Extinction rate of a population with dormancy

Each site of an infinite chain is empty (0) or holds a particle (active, A, or dormant, D). Strings of adjacent sites change as follows:
A → 0 at rate 1
A → D at rate 0.25
D → A at rate 1
A0 → AA and 0A → AA at rate 0.5 each
Bound the gap α above the empty state: the supremum of the rates at which the mean particle number decays exponentially from every finite start.

Bounds are rounded outwards (lower ones down, upper ones up). The percentage width comes from the printed bounds.

Let [w] count the occurrences of a pattern w, with * for any site, and let a prime denote the expected rate of change. Empty sites can be eliminated, as in [A0] = [A] − [AA] − [AD]. Then
[A]′ = −0.25[A] + [D] − [AA] − 0.5[AD] − 0.5[DA]
[D]′ = 0.25[A] − [D]
[AA]′ = [A] − 3.5[AA] + 0.5[AD] + 0.5[DA] + [A*A] − [AAA] − [ADA]
[AD]′ = 0.25[AA] − 2.25[AD] + [DD] + 0.5[A*D] − 0.5[AAD] − 0.5[ADD]
[DA]′ = 0.25[AA] − 2.25[DA] + [DD] + 0.5[D*A] − 0.5[DAA] − 0.5[DDA]
[DD]′ = 0.25[AD] + 0.25[DA] − 2[DD]

Lower bounds. These equations need not close. It is enough to find a combination F, at least a multiple of the particle number, with F′ ≤ −γF in every finite configuration; then α ≥ γ.
- F = [A] + [D] has F′ = −[AA] − 0.5[AD] − 0.5[DA]. On the configurations A, D, AA, AD, DA, DD, −F′/F is 0, 0, 0.50, 0.25, 0.25, 0. In general −F′ = [AA] + 0.5[AD] + 0.5[DA] ≥ 0, which does not show decay.
- F = 3[A] + 4[D] − [AA] − [AD] − [DA] − [DD] = 2[A] + 3[D] + [0A] + [0D] has F′ = −0.75[A] − [D] − [A*A] − 0.5[A*D] + [AAA] + 0.5[AAD] + [ADA] + 0.5[ADD] − 0.5[D*A] + 0.5[DAA] + 0.5[DDA]. On the configurations A, D, AA, AD, DA, DD, −F′/F is 0.25, 0.25, 0.30, 0.29, 0.29, 0.29. In general −F′ − 0.25F = 0.25[AA] + 0.25[AD] + 0.25[DA] + 0.25[DD] + [A0A] + 0.5[A0D] + 0.5[D0A] ≥ 0, so α ≥ 0.25.

Upper bounds. Ending the process once its particles span more than 2 sites only speeds the decay. The shapes A, D, AA, AD, DA, DD then have the generator G = [[−2.25,0.25,1,0,0,0], [1,−1,0,0,0,0], [2,0,−3.5,0.25,0.25,0], [0,1,1,−2.75,0,0.25], [0,1,1,0,−2.75,0.25], [0,0,0,1,1,−2]]. The vector f = (7, 18, 7, 14, 14, 20) has −Gf = (4.25, 11, 3.5, 8.5, 8.5, 12) ≤ 0.612f, so α ≤ 0.612. Widths 1, 2, 3, 5, 7 with f optimized give 0.825, 0.599, 0.450, 0.337, 0.307 (the last in 2 s).

An F with F′ ≥ −γF likewise gives α ≤ γ. Linear programs over the patterns up to each length, verified in integers, give:
length | α ≥ | α ≤ | seconds
1 | none | 0.610 | 0.2
2 | 0.277 | 0.407 | 0.2
3 | 0.291 | 0.344 | 0.3
4 | 0.294 | 0.319 | 0.7
5 | 0.294 | 0.307 | 7

So 0.294 ≤ α ≤ 0.307, a width of 4.2% of the upper bound. Of the lengths tried, 2 is the first to prove exponential extinction.